Random isotopes in a harmonic bcc lattice: the zero-point energy

Atoms of mass 1 (A) and 3 (B) on an infinite bcc lattice with A atoms at the corners of cubes and B atoms at their centres move in three dimensions. A spring along the unit vector d costs ½K(d·(x_i − x_j))², with K = 1 to first neighbours (4 springs per atom). Independently, with probability 1/2, each A atom has its mass multiplied by 4.
Bound the quantum ground-state energy per atom, e, with ħ = 1.

Bounds and ranges, including those in percent, are rounded outwards (lower ends down, upper ends up). Gaps and other percentages come from the printed bounds.

Let ξ = 1 or 1/4 be the factor on an A atom's inverse mass, so that ξ_k = ⟨ξᵏ⟩ = 5/8, 17/32, 65/128, 257/512. With D the force-constant matrix in mass-weighted coordinates, e = ½ tr √D per atom. This is 1.81342 to 1.81566 if every ξ = 1, and 1.23237 to 1.23399 if every ξ = 1/4. It is jointly concave in the ξ's and, as a trace norm, jointly convex in their square roots. By Jensen's inequality, the uniform crystal with ξ = 5/8 gives e ≤ 1.5691, and that with ξ = 9/16 = ⟨√ξ⟩² gives e ≥ 1.5196. With Φ the force constants, D has the spectrum of D′ = √Φ M⁻¹ √Φ, which is linear in the ξ's. Raising one ξ lowers D′^(−1/2), and with it the slope of e in any other, so e is also concave in the probability. Two pure domains thus give e ≥ 1/2 × 1.81342 + 1/2 × 1.23237 ≥ 1.5228.

At most μ₀ = 3 modes per atom can have ω > 0. The moments μ_k = tr Dᵏ per atom are sums over closed walks on the atoms. Staying has the matrix weight Σ K ddᵀ/m, and stepping along a spring −K ddᵀ/m. Using one A atom j times brings a factor ξ_j:
μ₁ = 4/3 + 4ξ₁ = 23/6
μ₂ = 32/27 + (8/3)ξ₁ + (32/3)ξ₂ = 230/27
μ₃ = 256/243 + (32/9)ξ₁ + (32/3)ξ₂ + (256/9)ξ₃ = 5683/243
μ₄ = 2048/2187 + (1024/243)ξ₁ + (1216/81)ξ₂ + (392/243)ξ₁² + (1024/27)ξ₃ + (2048/27)ξ₄ = 1216129/17496

Now 2e sums ω over the modes, and μ_k sums ω²ᵏ. By Hölder's inequality, e ≤ ½√(μ₀μ₁) ≤ 1.6956 and e ≥ ½√(μ₁³/μ₂) ≥ 1.2857. Polynomials that are nonnegative for ω ≥ 0 and have no odd power beyond ω, summed over the modes, do better:
(ω − 1)²(ω − 1.5)²(ω² + 5ω + 7.75) = ω⁶ − 8ω⁴ + 36.4375ω² − 46.875ω + 17.4375 ≥ 0, so 93.75e ≤ 17.4375μ₀ + 36.4375μ₁ − 8μ₂ + μ₃, or e ≤ 1.5705.
ω(ω − 1)²(ω − 2)²(11ω³ + 66ω² + 139ω + 108) = 11ω⁸ − 114ω⁶ + 411ω⁴ − 740ω² + 432ω ≥ 0, so 864e ≥ 740μ₁ − 411μ₂ + 114μ₃ − 11μ₄, or e ≥ 1.4317.

Such polynomials with n double roots need the moments up to μ_2n, and the best roots are Gauss nodes. The moments are exact, from an expansion in the fluctuations of ξ with the listed number of terms.
n | μ_2n/μ_(2n−1) | terms | e ≥ | e ≤ | gap/upper bound | seconds from n − 1 to n
2 | 2.97 | 1768 | 1.468 | 1.556 | 5.7% | 0.01
3 | 3.11 | 10648 | 1.493 | 1.535 | 2.7% | 0.04
4 | 3.15 | 58544 | 1.5102 | 1.5302 | 1.3% | 0.3
5 | 3.17 | 303952 | 1.5162 | 1.5274 | 0.73% | 1
6 | 3.20 | 1545216 | 1.5189 | 1.5266 | 0.50% | 7
The moments haven't caught up with the lower bound from uniform crystals, and 1.5228 ≤ e ≤ 1.5266.

The random mixture lies at most 0.25% above two pure domains. At other probabilities, with n = 5 or the domains for the lower bound:
probability | μ₁ | μ₂ | e ≥ | e ≤ | excess over domains
0.1 | 151/30 | 1798/135 | 1.7553 (domains) | 1.7597 | at most 0.25%
0.25 | 55/12 | 311/27 | 1.6681 (domains) | 1.6727 | at most 0.28%
0.75 | 37/12 | 149/27 | 1.3776 (domains) | 1.3822 | at most 0.34%
0.9 | 79/30 | 502/135 | 1.2904 (domains) | 1.2950 | at most 0.36%